Raising a lower bound a few operators at a time: 4 electrons in 4 orbitals of Ti(CH₃)Cl₂⁺ with its Ti–C bond stretched to 4.30 Å

Ti(CH₃)Cl₂⁺, trigonal planar at the metal, with its Ti–C bond stretched from 2.08 to 4.30 Å. Its heavy atoms lie in the yz plane. Bond lengths in Å: C–H3 1.10. We keep 4 electrons in 4 localized RHF/def2-SVP orbitals, and freeze the other 60. Filled in the mean field: 1 = σ(C–H3), 2 = dx²−y²(Ti). Empty: 3 = py(C), 4 = σ*(C–H3).

Let a_p and b_p remove an up and a down electron from orbital p, and E_pq = a_p†a_q + b_p†b_q. Then H = Σ h_pq E_pq + ½ Σ (pq|rs) (E_pq E_rs − δ_qr E_ps) is defined by these rounded integrals, with h_pq = h_qp and (pq|rs) = (qp|rs) = (rs|pq). Any others are set to zero. That can drop small repulsion integrals, apart from their mean field, which we add to h. With that and the rounding, this H is only a model of the active space. Energies are in millihartree.
h11 = −2027, h22 = −1321, h33 = −1500, h44 = −1142, h12 = −3, h13 = 2, h14 = −47, h23 = −84, h24 = 19, h34 = 76
(11|11) = 714, (11|22) = 161, (11|33) = 460, (11|44) = 636, (22|22) = 504, (22|33) = 230, (22|44) = 155, (33|33) = 522, (33|44) = 429, (44|44) = 631
(12|12) = 4, (13|13) = 38, (14|14) = 152, (23|23) = 87, (24|24) = 4, (34|34) = 25
(11|12) = 8, (11|13) = 13, (11|14) = 15, (11|23) = 107, (11|24) = −20, (22|12) = −4, (22|13) = −8, (22|14) = 16, (22|23) = −117, (22|24) = 13, (22|34) = −7, (33|12) = −4, (33|13) = −7, (33|14) = 105, (33|23) = 101, (33|24) = −6, (33|34) = 5, (44|12) = 9, (44|13) = 11, (44|14) = −26, (44|23) = 98, (44|24) = −20, (44|34) = 3
(12|13) = 12, (12|14) = −9, (12|34) = 8, (13|14) = −9, (13|23) = −2, (13|24) = 6, (13|34) = 26, (14|23) = 29, (14|24) = 5, (14|34) = 3, (23|24) = −8, (23|34) = 3, (24|34) = 7

E₀ is the lowest energy of this finite-basis H for N↑ = 2 up and N↓ = 2 down electrons. Write u_p = a_p†a_p and d_p = b_p†b_p for the occupations. ⟨H⟩ is linear in the moments, the expectation values of normal-ordered products, which make up the reduced density matrices (RDMs). As H is real, we can take the state to be real, so that a product and its adjoint have the same moment. We also average every state over exchanging up and down, so that ⟨d1⟩ = ⟨u1⟩ and so on. Minimizing ⟨H⟩ over all values of the moments that meet a chosen set of necessary conditions is a semidefinite program, and gives a lower bound (the variational 2-RDM method, or bootstrap).

The N-representability conditions that we impose are:
- Sum rules: ⟨(N↑ − 2)X⟩ = ⟨(N↓ − 2)X⟩ = 0, where X is 1, a_p†a_q or b_p†b_q.
- Box bounds: a product of occupations has a moment between 0 and 1, and any other moment is within ±0.5.
- ⟨A†A⟩ ≥ 0 for each single operator A that is a product of one or two creators or annihilators.
- The square O†O has ⟨O†O⟩ ≥ 0 for every real combination O of the operators in a chosen basis, so that their moment matrix ⟨A†B⟩ is positive semidefinite. It has a block for each way of changing N↑ and N↓, up to exchanging them: a†a (with b†b and 1), a†b, aa, ba, a†a†, a†b†, a and a†. Complete blocks give the P (pair), Q (hole pair) and G (particle–hole) conditions.

This H is small enough to diagonalize, so we do that first. To make a trial state, we take the main kets of the exact lowest state, and optimize and round their amplitudes. This trial state, which we don't normalize, gives an upper bound. In its kets, pq creates the singlet pair a_p†b_q† + a_q†b_p†, and pp creates a_p†b_p†.
ψ = 200|11 22⟩ + 63|11 23⟩ − 57|11 33⟩ − 18|22 44⟩ − 11|14 23⟩ − 9|11 24⟩ + 7|11 34⟩ − 6|22 33⟩ − 6|23 44⟩ − 5|13 24⟩ + 5|14 33⟩ + 5|33 44⟩ − 4|12 33⟩ − 4|14 22⟩
Its energy is U ≈ −4886.307, and its correlation energy, counted from its first ket, is 44. The orbitals hold 1.97, 1.71, 0.29 and 0.03 electrons. By the gap we mean U minus the lower bound, and by a gain or loss a rise or fall of the lower bound. We also solve with complete blocks beforehand, and use that bound and E₀ to judge our progress and decide when to stop.

We start with an empty basis. The bound is then −7794.

At each step we look for single operators or small groups that would rule out the current minimizer, and shortlist them, mainly by cheap estimates that use ψ. We try each candidate by solving again, and keep the one that raises the bound most per operator. Those that we show or work through are picked afterwards: the winner, and a sample that favours large gains and violations. Choices are made before rounding, and ties or very near ties are broken arbitrarily. Gains, losses and computed bounds follow from the rounded gaps, so a very small gain or loss shows as zero. Moments, matrix entries, weights and other diagnostics are each rounded from unrounded values, so they can disagree in the last digits, or show as zero when small. Numbers are computed in floating point unless they are called proved. Proved bounds are rounded outwards, and the windows between them come from the printed numbers, as do percentages. By the minimizer we mean the optimal moments, taken near their analytic centre if they aren't unique.

The dual solution is a certificate: it writes ⟨H⟩ as the bound plus nonnegative terms, such as weighted squares. A term's slack is its value in ψ, so the slacks add up to the gap and show where the bound, or ψ, falls short. In a tight certificate, an operator's square can therefore have a large weight only if the operator nearly annihilates ψ. A certificate's split into squares isn't unique, so squares that we quote in different places can come from different splits. In tables, O combines the new operators, and perhaps some already in the basis, so that its square has a negative average at the minimizer.

Step 1. The gap is 2908. We try 22 candidates, and show 9.
Terms with most slack, taking at most one from each block: 321(0.5 + ⟨d1a2†a3⟩) has 215; 359(0.5 + ⟨d3a1†a4⟩) has 173.
The off-diagonal moments that lower the minimizer's energy most, relative to ψ, are ⟨d1a2†a3⟩ = −0.5 (0.17 in ψ; coefficient 428 in ⟨H⟩, counting every term with this moment), ⟨u1a2†a3⟩ = −0.5 (0.17 in ψ; coefficient 380 in ⟨H⟩), ⟨d3a1†a4⟩ = −0.5 (−0.02 in ψ; coefficient 420 in ⟨H⟩) and ⟨d4a2†a3⟩ = −0.5 (0.00 in ψ; coefficient 392 in ⟨H⟩).
add | O | ⟨O†O⟩ | in ψ | gain
a2†b2, a2†b3 | a2†b2 + a2†b3 | −2.0 | <0.01 | 802
a2†b3, a2†b4 | a2†b3 + a2†b4 | −2.0 | 0.05 | 28
b4a1, b1a4 | b4a1 + b1a4 | −1.0 | 0.02 | 152
b1a3, b4a3 | b1a3 + b4a3 | −1.0 | 0.11 | 180
a1†b4†, a4†b1† | a1†b4† + a4†b1† | −1.0 | 0.02 | 152
a2†b2†, a2†b3† | a2†b2† − a2†b3† | −2.0 | <0.01 | 829
a2†b2†, a2†b3†, a2†b4† | a2†b2† − a2†b3† + a2†b4† | −6.0 | 0.11 | 922
a2†b2†, a3†b2† | a2†b2† − a3†b2† | −2.0 | <0.01 | 829
a2†b2†, a3†b2†, a4†b2† | a2†b2† − a3†b2† + a4†b2† | −6.0 | 0.11 | 922
We keep a2†b2† and a2†b3†. To see why a2†b2† and a2†b3† go together, note that a2†b2†|11 33⟩ = −a2†b3†|11 23⟩. These kets have amplitudes −57 and 63 in ψ, so they cancel in a2†b2† − 0.9 a2†b3†. Its square averages to 0.0022 in ψ, against 0.065 for a2†b2† alone. The new certificate has a2†b3† in the square of a2†b2† − 0.54 a2†b3†, with weight 792.

Step 2. The gap is 2079. We try 22 candidates, and show 4.
Terms with most slack: 359(0.5 + ⟨d3a1†a4⟩) has 173; 304(0.5 + ⟨a1†b4†b1a4⟩) has 153.
Off the diagonal, the energy is lowered most by ⟨d1a2†a3⟩ = −0.5 (0.17 in ψ; coefficient 428 in ⟨H⟩), ⟨d3a1†a4⟩ = −0.5 (−0.02 in ψ; coefficient 420 in ⟨H⟩), ⟨u3a1†a4⟩ = −0.5 (−0.01 in ψ; coefficient 316 in ⟨H⟩) and ⟨u1a2†a3⟩ = −0.24 (0.17 in ψ; coefficient 380 in ⟨H⟩).
Gains from some candidates: b1a3 and b4a3 → 157; a2†b4† → 93; a3†b2† and a4†b2† → 202; a4†b2† → 62.
A larger group can help where its members can't. So when progress is slow, we may also add many of a block's operators at once, and repeatedly drop those that the certificate needs least. Of the groups along the way that are small enough for one step (never over 14) and keep over 15% of the gain that the pruning starts with, we take the one that gains most per operator. Blocks that are hardly violated or lack fewer than four operators are left out. A dash means that the operators added gain too little to be worth pruning, or that pruning left no such group.
block | lowest eigenvalue if complete | missing operators | gain from all | group left by pruning | its gain | per operator
a†a | −5.2 | 33 | 2025 | a1†a4, a3†a2, u3, a4†a1, b1†b4, b2†b3, b3†b2 | 811 | 116
a†b | −2.7 | 16 | 1695 | a1†b1, a1†b2, a1†b3, a1†b4, a2†b2, a2†b3, a2†b4, a3†b1, a3†b2, a3†b3, a3†b4, a4†b1, a4†b3, a4†b4 | 1674 | 120
aa | −1.0 | 6 | 421 | a3a1, a4a1, a3a2, a4a2, a4a3 | 365 | 73
ba | −3.2 | 16 | 1605 | b1a1, b3a1, b4a1, b1a2, b2a2, b3a2, b4a2, b1a3, b2a3, b3a3, b4a3, b1a4, b4a4 | 1545 | 119
a†a† | −1.0 | 6 | 421 | a1†a2†, a1†a3†, a1†a4†, a2†a3†, a2†a4† | 365 | 73
a†b† | −3.7 | 14 | 1580 | a1†b1†, a1†b2†, a1†b3†, a1†b4†, a3†b2†, a3†b3†, a4†b1†, a4†b2†, a4†b3†, a4†b4† | 1370 | 137
a | −0.60 | 4 | 145 | – | – | –
We keep a1†b1†, a1†b2†, a1†b3†, a1†b4†, a3†b2†, a3†b3†, a4†b1†, a4†b2†, a4†b3† and a4†b4†.

Step 3. The gap is 709. We try 22 candidates, and show 7.
Terms with most slack: the square of a1†b3† + 0.99 a4†b3† − 0.84 a4†b4† − 0.69 a1†b1† + … with weight 60 has 104; 159(0.5 + ⟨u3a1†a4⟩) has 78.
Off the diagonal, the energy is lowered most by ⟨u1a2†a3⟩ = −0.5 (0.17 in ψ; coefficient 380 in ⟨H⟩), ⟨u3a1†a4⟩ = −0.5 (−0.01 in ψ; coefficient 316 in ⟨H⟩) and ⟨a3†a4⟩ = −0.49 (−0.02 in ψ; coefficient 304 in ⟨H⟩).
The minimizer has ⟨u3a1†a4⟩ = −0.5 (−0.01 in ψ; coefficient 316 in ⟨H⟩), ⟨u1u3⟩ = 0.07 and ⟨u3u4⟩ = 0. For O = a4a3 − 0.9 a3a1,
⟨O†O⟩ = ⟨u3u4⟩ + 0.81⟨u1u3⟩ + 1.8⟨u3a1†a4⟩ = 0.00 + 0.06 − 0.90 = −0.84, against 0.10 in ψ.
Adding a3a1 and a4a3 would constrain ⟨u3a1†a4⟩, whose box-bound term has slack 78. They gain 121.
Other candidates:
add | O | ⟨O†O⟩ | in ψ | gain
a2†a1, a2†a4 | a2†a4 + 0.9 a2†a1 | −0.85 | 0.10 | 121
b1†b4, d3 | b1†b4 + 0.9 d3 | −0.80 | 0.11 | 117
a2†b1†, a3†b1†, a3†b4† | a1†b2† + 0.7 a3†b1† + 0.6 a2†b1† + 0.4 a3†b4† | −1.7 | 0.12 | 206
a2†b4†, a3†b1†, a3†b4† | a1†b3† + a4†b2† + 0.9 a3†b1† + 0.8 a2†b4† + 0.5 a3†b4† | −4.2 | 0.32 | 206
a3†b1† | a1†b2† + a3†b1† | −1.0 | 0.01 | 114
a3†b4† | a1†b3† + 0.9 a4†b2† + 0.8 a3†b4† | −0.92 | 0.66 | 120
We keep a3†b4†, which puts a pair into py(C) and σ*(C–H3). The new certificate has a3†b4† in the square of a1†b3† − 0.55 a4†b4† + 0.48 a4†b3† + 0.46 a3†b4† + …, with weight 112, and its cross terms with a3†b4† supply all of the coefficient 50 of ⟨a3†b4†b3a4⟩ in ⟨H⟩.

Step 4. The gap is 589. We try 23 candidates, and show 8.
(a) The minimizer has ⟨a1†b2†b1a3⟩ = −0.5 (0.00 in ψ; coefficient 48 in ⟨H⟩), ⟨u1⟩ = 0.92, ⟨u2⟩ = 0.91, ⟨u3⟩ = 0.17, ⟨u1d2⟩ = 0.84 and ⟨u1d3⟩ = 0.14. For O = a1†b2† + a3†b1†,
⟨O†O⟩ = [1 − ⟨u1⟩ − ⟨u2⟩ + ⟨u1d2⟩] + [1 − ⟨u1⟩ − ⟨u3⟩ + ⟨u1d3⟩] + 2⟨a1†b2†b1a3⟩ = 0.01 + 0.05 − 1.00 = −0.94, against 0.011 in ψ.
Adding a3†b1† would constrain ⟨a1†b3†b1a3⟩, ⟨d1a3†a4⟩, ⟨a1†b2†b1a3⟩, ⟨a1†b3†b4a2⟩ and ⟨a3†a4⟩, whose box-bound terms have slack 38 + 34 + 24 + 16 + 7 = 119. It gains 82.
(b) The minimizer has ⟨u3a1†a4⟩ = −0.5 (−0.01 in ψ; coefficient 316 in ⟨H⟩), ⟨u4⟩ = 0 and ⟨u1u4⟩ = 0. For O = b1†b4 + 0.8 d3,
⟨O†O⟩ = [⟨u4⟩ − ⟨u1u4⟩] + 0.64⟨u3⟩ + 1.6⟨u3a1†a4⟩ = 0.00 + 0.11 − 0.80 = −0.69, against 0.088 in ψ.
Adding b1†b4 and d3 would constrain ⟨u3a1†a4⟩, whose box-bound term has slack 73. They gain 113.
Gains from other candidates: a1†a4 and u3 → 113; a3†a4, b2†b1 and b3†b4 → 63; b2†b1 and b3†b4 → 41; a3a1 and a4a3 → 117; a1†a2† and a2†a4† → 117; a2†b1† → 29.
We keep a3†b1†, which puts a pair into σ(C–H3) and py(C). Since a3†b1† puts an electron into the nearly full σ(C–H3), it nearly annihilates ψ, and its square averages to only 0.0083 there. The new certificate has a3†b1† in the square of a3†b1† + 0.23 a3†b4† − 0.21 a4†b1† + 0.16 a1†b3† + …, with weight 240, and its cross terms with a3†b1† supply all of the coefficient 76 of ⟨a1†b3†b1a3⟩ in ⟨H⟩.

Step 5. The gap is 507. We try 23 candidates, and show 8.
Terms with most slack: the square of a4†b4† + 0.81 a1†b1† − 0.77 a4†b3† − 0.76 a3†b4† + … with weight 41 has 95; 160(0.5 + ⟨u3a1†a4⟩) has 78.
Off the diagonal, the energy is lowered most by ⟨u1a2†a3⟩ = −0.46 (0.17 in ψ; coefficient 380 in ⟨H⟩), ⟨u3a1†a4⟩ = −0.5 (−0.01 in ψ; coefficient 316 in ⟨H⟩) and ⟨a3†a4⟩ = −0.5 (−0.02 in ψ; coefficient 304 in ⟨H⟩).
The minimizer has ⟨a1†b2†b1a2⟩ = −0.5 (0.00 in ψ; coefficient 8 in ⟨H⟩), ⟨u1⟩ = 0.93, ⟨u2⟩ = 0.91 and ⟨u1d2⟩ = 0.85. For O = a1†b2† + a2†b1†,
⟨O†O⟩ = 2[1 − ⟨u1⟩ − ⟨u2⟩ + ⟨u1d2⟩] + 2⟨a1†b2†b1a2⟩ = 0.02 − 1.00 = −0.98, against 0.01 in ψ.
Adding a2†b1† would constrain ⟨a1†b2†b1a2⟩, whose box-bound term has slack 4. It gains 4. The new minimizer satisfies this square mainly by moving ⟨a1†b2†b1a2⟩ from −0.5 to 0.01.
Other candidates:
add | O | ⟨O†O⟩ | in ψ | gain
a1†a3, a2†a3, a4†a3 | a1†a3 + a2†a3 − a4†a3 | −2.5 | 0.26 | 88
a2†a1, a2†a4 | a2†a4 + 0.9 a2†a1 | −0.83 | 0.10 | 118
b1†b4, d3 | b1†b4 + 0.9 d3 | −0.77 | 0.11 | 114
a1†a2†, a2†a4† | a1†a2† + 0.9 a2†a4† | −0.83 | 0.10 | 118
a1†a3†, a2†a4† | a1†a3† − 0.9 a2†a4† | −0.83 | 0.14 | 41
a2†b4† | a2†b4† + a4†b2† | −0.82 | 0.29 | 4
a3, a4 | a4 + 0.9 a3 | −0.77 | 0.10 | 70
We keep a2†a1 and a2†a4.

Step 6. The gap is 389. We try 36 candidates, and show 9.
The minimizer has ⟨u4a2†a3⟩ = 0.5 (0.00 in ψ; coefficient 364 in ⟨H⟩), ⟨u4⟩ = 0.02, ⟨u2u4⟩ = 0 and ⟨u3u4⟩ = 0.02. For O = a2†a4 + a3†a4,
⟨O†O⟩ = [⟨u4⟩ − ⟨u2u4⟩] + [⟨u4⟩ − ⟨u3u4⟩] − 2⟨u4a2†a3⟩ = 0.02 + 0.00 − 1.00 = −0.98, against 0.02 in ψ.
Adding a3†a4 would constrain ⟨a1†a3†a4a2⟩ and ⟨u4a2†a3⟩, whose box-bound terms have slack 43 + 7 = 50. It gains 46.
Other candidates:
add | O | ⟨O†O⟩ | in ψ | gain
u1 | a2†a4 − 0.4 u1 | −0.23 | 0.18 | 4
a2†a3 | a2†a4 + 0.9 a2†a3 | −0.76 | 0.088 | 42
a3†a1 | a2†a4 + 0.8 a2†a1 − 0.8 a3†a1 | −0.90 | 0.81 | 44
u3, a3†a4 | a2†a4 + a3†a4 + 0.9 u3 | −2.6 | 0.10 | 121
a3a1, a4a2 | a4a2 − 0.9 a3a1 | −0.81 | 0.14 | 41
a4a1, a4a3 | a4a1 + a4a3 | −1.0 | <0.01 | 32
a1†a3†, a2†a4† | a1†a3† − 0.9 a2†a4† | −0.81 | 0.14 | 41
a3, a4 | a4 + 0.9 a3 | −0.73 | 0.10 | 57
We keep u3 and a3†a4. The new certificate has u3 in the square of a3†a4 + 0.3 u3 − 0.09 a2†a1 + 0.03 a2†a4, with weight 442, and its cross terms with u3 supply 268 of the coefficient 304 of ⟨a3†a4⟩ in ⟨H⟩.

Step 7. The gap is 267.7. We try 37 candidates, and show 8.
Terms with most slack: 92(0.5 − ⟨a1†a2†a4a3⟩) has 44; the square of a1†b3† + 0.85 a3†b1† + 0.67 a1†b2† + 0.53 a4†b3† + … with weight 89 has 38.
Off the diagonal, the energy is lowered most by ⟨u1a2†a3⟩ = −0.19 (0.17 in ψ; coefficient 380 in ⟨H⟩), ⟨d1a2†a3⟩ = −0.13 (0.17 in ψ; coefficient 428 in ⟨H⟩), ⟨d3a2†a3⟩ = −0.28 (−0.07 in ψ; coefficient 404 in ⟨H⟩) and ⟨d3a1†a4⟩ = −0.20 (−0.02 in ψ; coefficient 420 in ⟨H⟩).
The minimizer has ⟨u2a1†a3⟩ = 0.5 (0.01 in ψ; coefficient −32 in ⟨H⟩), ⟨u1⟩ = 0.90, ⟨u2⟩ = 0.76, ⟨u3⟩ = 0.29, ⟨u1u2⟩ = 0.67, ⟨u2u3⟩ = 0.10 and ⟨a1†a3⟩ = 0. For O = a1†a2† + a2†a3†,
⟨O†O⟩ = [1 − ⟨u1⟩ − ⟨u2⟩ + ⟨u1u2⟩] + [1 − ⟨u2⟩ − ⟨u3⟩ + ⟨u2u3⟩] + 2[⟨a1†a3⟩ − ⟨u2a1†a3⟩] = 0.01 + 0.05 − 1.00 = −0.94, against less than 0.01 in ψ.
Adding a1†a2† and a2†a3† would constrain ⟨u2a1†a3⟩, whose box-bound term has slack 10. They gain 30.9.
Other candidates:
add | O | ⟨O†O⟩ | in ψ | gain
a2†a3 | a2†a4 + 0.9 a2†a3 | −0.70 | 0.088 | 35.5
a3†a1 | a2†a4 − 0.5 a3†a1 | −0.28 | 0.20 | 50.5
b2†b1 | a2†a1 + b2†b1 | −0.53 | 0.29 | 4.9
b2†b4 | a2†a4 + b2†b4 | −0.91 | 0.011 | 16.5
b4†b2 | a2†a4 − 0.6 u3 − 0.3 b4†b2 | −0.088 | 0.14 | 2.5
a4a1, a4a3 | a4a1 + a4a3 | −1.0 | <0.01 | 30.9
b4a1, b4a4 | b4a1 − b4a4 | −0.49 | 0.007 | 39.8
We keep a3†a1, which moves an electron from σ(C–H3) to py(C).

Step 8. The gap is 217.2. We try 36 candidates, and show 8.
Slack in each block or other part of the certificate, leaving out any that rounds to zero: box bounds 95, single operators 5, a†a 25, a†b† 92.
(a) The minimizer has ⟨a1†a4†a3a2⟩ = −0.5 (0.00 in ψ; coefficient 8 in ⟨H⟩), ⟨u2⟩ = 0.83, ⟨u4⟩ = 0.04, ⟨u1u2⟩ = 0.74 and ⟨u3u4⟩ = 0. For O = a1†a2 + a3†a4,
⟨O†O⟩ = [⟨u2⟩ − ⟨u1u2⟩] + [⟨u4⟩ − ⟨u3u4⟩] + 2⟨a1†a4†a3a2⟩ = 0.09 + 0.04 − 1.00 = −0.87, against 0.021 in ψ.
Adding a1†a2 would constrain ⟨a1†a4†a3a2⟩, whose box-bound term has slack 4. It gains 3.8.
(b) The minimizer has ⟨u4a1†a3⟩ = −0.5 (0.00 in ψ; coefficient 32 in ⟨H⟩) and ⟨u1u4⟩ = 0.04. For O = a1†a4 − a3†a4,
⟨O†O⟩ = [⟨u4⟩ − ⟨u1u4⟩] + [⟨u4⟩ − ⟨u3u4⟩] + 2⟨u4a1†a3⟩ = 0.00 + 0.04 − 1.00 = −0.96, against 0.02 in ψ.
Adding a1†a4 would constrain ⟨u4a1†a3⟩, whose box-bound term has slack 32. It gains 32.4.
(c) The minimizer has ⟨u2a3†a4⟩ = 0.42 (0.00 in ψ; coefficient 4 in ⟨H⟩), ⟨u3⟩ = 0.23, ⟨u2u3⟩ = 0.09, ⟨u2u4⟩ = 0 and ⟨a3†a4⟩ = −0.08. For O = a2†a4 + 0.9 a2†a3,
⟨O†O⟩ = [⟨u4⟩ − ⟨u2u4⟩] + 0.81[⟨u3⟩ − ⟨u2u3⟩] + 1.8[⟨a3†a4⟩ − ⟨u2a3†a4⟩] = 0.04 + 0.11 − 0.90 = −0.75, against 0.088 in ψ.
Adding a2†a3 gains 37.5.
Gains from other candidates: b2†b4 → 10.1; b4†b3 → 21.9; a1†a2† and a2†a3† → 31.9; a1†a2†, a2†a3† and a2†a4† → 47.4; a2†b1† → 4.0.
We keep a2†a3, which moves an electron from py(C) to dx²−y²(Ti). The new certificate has a2†a3 in the square of a3†a4 − 0.74 a2†a1 − 0.68 a2†a3 − 0.37 a2†a4 + …, with weight 63.

Step 9. The gap is 179.7. We try 35 candidates, and show 8.
Terms with most slack: the square of a1†b1† − 0.69 a1†b4† − 0.69 a4†b1† + 0.53 a4†b4† + … with weight 191 has 34; 40(0.5 + ⟨a3†b3†b4a4⟩) has 20; the square of a3†a4 + 0.93 a2†a4 + 0.3 u3 + 0.28 a2†a1 + … with weight 174 has 18.
Off the diagonal, the energy is lowered most by ⟨d1a2†a3⟩ = −0.06 (0.17 in ψ; coefficient 428 in ⟨H⟩), ⟨u1a2†a3⟩ = −0.05 (0.17 in ψ; coefficient 380 in ⟨H⟩), ⟨d3a1†a4⟩ = −0.20 (−0.02 in ψ; coefficient 420 in ⟨H⟩) and ⟨d3a2†a3⟩ = −0.20 (−0.07 in ψ; coefficient 404 in ⟨H⟩).
The minimizer has ⟨a1†b2†b1a2⟩ = −0.5 (0.00 in ψ; coefficient 8 in ⟨H⟩), ⟨u1d2⟩ = 0.63 (0.84 in ψ), ⟨u1⟩ = 0.92 and ⟨u2⟩ = 0.70. For O = a1†b2† + a2†b1†,
⟨O†O⟩ = 2[1 − ⟨u1⟩ − ⟨u2⟩ + ⟨u1d2⟩] + 2⟨a1†b2†b1a2⟩ = 0.02 − 1.00 = −0.98, against 0.01 in ψ.
Adding a2†b1† gains 4.1.
Other candidates:
add | O | ⟨O†O⟩ | in ψ | gain
b1†b4 | b1†b4 − 0.6 a2†a4 + 0.4 u3 | −0.21 | 0.023 | 32.1
b2†b1 | a2†a1 + b2†b1 | −0.40 | 0.29 | 4.7
d2 | a3†a4 + 0.5 u3 − 0.4 d2 | −0.11 | 0.14 | 6.0
b2†b4 | a2†a4 + b2†b4 | −0.94 | 0.011 | 15.7
b3†b4 | a3†a4 + b3†b4 | −0.94 | 0.031 | 20.4
a3†b4, a4†b3 | a3†b4 − 0.7 a4†b3 | −0.55 | 0.081 | 20.1
b3a3, b4a4 | b3a3 + b4a4 | −1.0 | 0.08 | 20.5
We keep b1†b4, which moves an electron from σ*(C–H3) to σ(C–H3). Since b1†b4 puts an electron into the nearly full σ(C–H3), it nearly annihilates ψ, and its square averages to only 0.012 there. The new certificate has b1†b4 in the square of b1†b4 + 0.32 u3 − 0.15 a2†a4 + 0.13 a2†a3 + …, with weight 342, and its cross terms with b1†b4 supply 218 of the coefficient 420 of ⟨d3a1†a4⟩ in ⟨H⟩.

Step 10. The gap is 147.6. We try 34 candidates, and show 11.
Slack by part: box bounds 37, single operators 3, a†a 33, a†b† 75.
(a) The minimizer has ⟨a3†b3†b4a4⟩ = −0.5 (0.00 in ψ; coefficient 50 in ⟨H⟩), ⟨u3d3⟩ = 0.07 and ⟨u4d4⟩ = 0. For O = b4a4 + 0.9 b3a3,
⟨O†O⟩ = ⟨u4d4⟩ + 0.81⟨u3d3⟩ + 1.8⟨a3†b3†b4a4⟩ = 0.00 + 0.06 − 0.90 = −0.84, against 0.064 in ψ.
Adding b3a3 and b4a4 gains 13.1.
(b) The minimizer has ⟨a3†b4†b3a4⟩ = −0.5 (0.00 in ψ; coefficient 50 in ⟨H⟩) and ⟨u3d4⟩ = 0.04. For O = b4a3 + b3a4,
⟨O†O⟩ = 2⟨u3d4⟩ + 2⟨a3†b4†b3a4⟩ = 0.08 − 1.00 = −0.92, against 0.017 in ψ.
Adding b4a3 and b3a4 gains 13.6.
Gains from other candidates: a1†a4 → 11.4; a3†a2 → 4.6; d1 → 2.7; b1†b2 → 2.5; b2†b3 → 5.5; b2†b4 → 12.4; b3†b4 → 29.4; a3†b4 and a4†b3 → 13.0; a2†b1† → 4.0.
We keep b3†b4, which moves an electron from σ*(C–H3) to py(C). The new certificate has b3†b4 in the square of b3†b4 − 0.46 b1†b4 + 0.27 a3†a4 + 0.17 a2†a4 + …, with weight 58, and its cross terms with b3†b4 supply 32 of the coefficient 50 of ⟨a3†b4†b3a4⟩ in ⟨H⟩.

Steps 11 to 23, showing only what we keep:
step | gap | add | O | ⟨O†O⟩ | in ψ | gain
11 | 118.2 | a4†a3 | b3†b4 + 0.8 a4†a3 | −0.63 | 0.11 | 17.6
12 | 100.6 | a4†a1 | b1†b4 + 0.3 u3 + 0.3 a4†a1 | −0.055 | 0.048 | 17.2
13 | 83.4 | d4 | a2†a4 − 0.9 d4 | −0.45 | 0.017 | 17.4
14 | 66.0 | b1†b3 | b1†b3 + 0.7 b1†b4 + 0.4 a4†a3 | −0.16 | 0.026 | 10.1
15 | 55.9 | b3†b2 | a3†a4 + 0.4 b1†b4 + 0.3 u3 + 0.3 b3†b2 | −0.042 | 0.078 | 9.2
16 | 46.7 | a1†a4 | a1†a4 − 0.6 d4 + 0.3 u3 + 0.2 b3†b2 | −0.042 | 0.028 | 9.6
17 | 37.1 | b4†b1 | a1†a4 + 0.3 a2†a3 + 0.2 b3†b2 + 0.2 b4†b1 | −0.028 | 0.024 | 6.3
18 | 30.8 | b2†b4 | a2†a4 + b2†b4 | −1.0 | 0.01 | 6.1
19 | 24.68 | a2†b1† | a1†b2† + a2†b1† | −1.0 | 0.01 | 4.10
20 | 20.58 | u2, d1 | d4 − 0.9 u3 − 0.8 u2 + 0.8 d1 | −0.065 | 0.0081 | 7.59
21 | 12.99 | 1 | u2 + u3 + 0.8 b1†b3 − 1 | −0.011 | 0.0055 | 2.98
22 | 10.01 | a1†a2 | b1†b3 + 0.8 a1†a2 + 0.7 a3†a4 + 0.4 d4 + 0.3 a4†a3 + 0.1 a3†a1 | −0.0086 | 0.020 | 1.05
23 | 8.96 | u1 | u2 + u3 + 0.9 d4 + 0.8 u1 + 0.6 b1†b3 − 1.8 | −0.0036 | 0.010 | 0.95

With 36 operators added, the bound is −4894.32 and the gap is 8.01. We stop here to keep the program small.

Gains from completing one block: a†a → 2.54; a†b → 2.06; aa → 1.21; ba → 3.04; a†a† → 1.21; a†b† → 0.05.
Completing every block, which gives all of P, Q and G, would leave a gap of 2.419. Adding the T1 and T2 conditions as well, ⟨O†O + OO†⟩ ≥ 0 for every cubic O, would leave 0.346.

To see which of the first 18 choices still matter, we take each out of the final basis in turn:
operators | gain when added | loss if removed now
a2†b2†, a2†b3† | 829 | 429
a1†b1†, a1†b2†, a1†b3†, a1†b4†, a3†b2†, a3†b3†, a4†b1†, a4†b2†, a4†b3†, a4†b4† | 1370 | 235.7
a3†b4† | 120 | 0.82
a3†b1† | 82 | 37.8
a2†a1, a2†a4 | 118 | 4.80
u3, a3†a4 | 121 | 37.7
a3†a1 | 50.5 | 1.80
a2†a3 | 37.5 | 8.01
b1†b4 | 32.1 | 20.40
b3†b4 | 29.4 | 41.5
a4†a3 | 17.6 | 23.0
a4†a1 | 17.2 | 4.71
d4 | 17.4 | 2.98
b1†b3 | 10.1 | 9.53
b3†b2 | 9.2 | 18.19
a1†a4 | 9.6 | 16.02
b4†b1 | 6.3 | 4.26
b2†b4 | 6.1 | 5.27

The sum-of-squares certificate for the conditions that we chose, rounded to rational numbers and verified in exact arithmetic, proves E₀ ≥ −4894.32. These are some of its main squares:
weight | operator | slack
733 | b1†b4 − 0.37 d4 + 0.22 a1†a4 + 0.24 + … | 1.0
726 | a2†b2† − 0.32 a3†b2† − 0.27 a2†b3† + 0.11 a3†b3† + … | 0.1
700 | u2 + 0.94 u3 − 0.46 a1†a4 − 1.11 + … | 1.6
259 | a1†a4 − 0.49 d4 − 0.4 d1 + 0.35 a3†a4 + … | 0.7
155 | a1†b1† + 0.13 a3†b3† + 0.12 a1†b2† + 0.12 a4†b4† + … | 0.6
32 | a3†b2† + 0.75 a2†b3† + 0.61 a3†b3† − 0.29 a4†b1† + … | 0.3
Note that u2|11 22⟩ = |11 22⟩. So this ket of ψ is annihilated by u2 − 1. Its square averages to 0.15 in ψ, against 0.85 for u2 alone.

With the trial state, we have proved −4894.32 ≤ E₀ ≤ −4886.30, a window of 8.02, or 18% of ψ's correlation energy. Our earlier diagonalization gave E₀ ≈ −4886.65, so the lower bound is off by 7.67 and the upper by 0.35.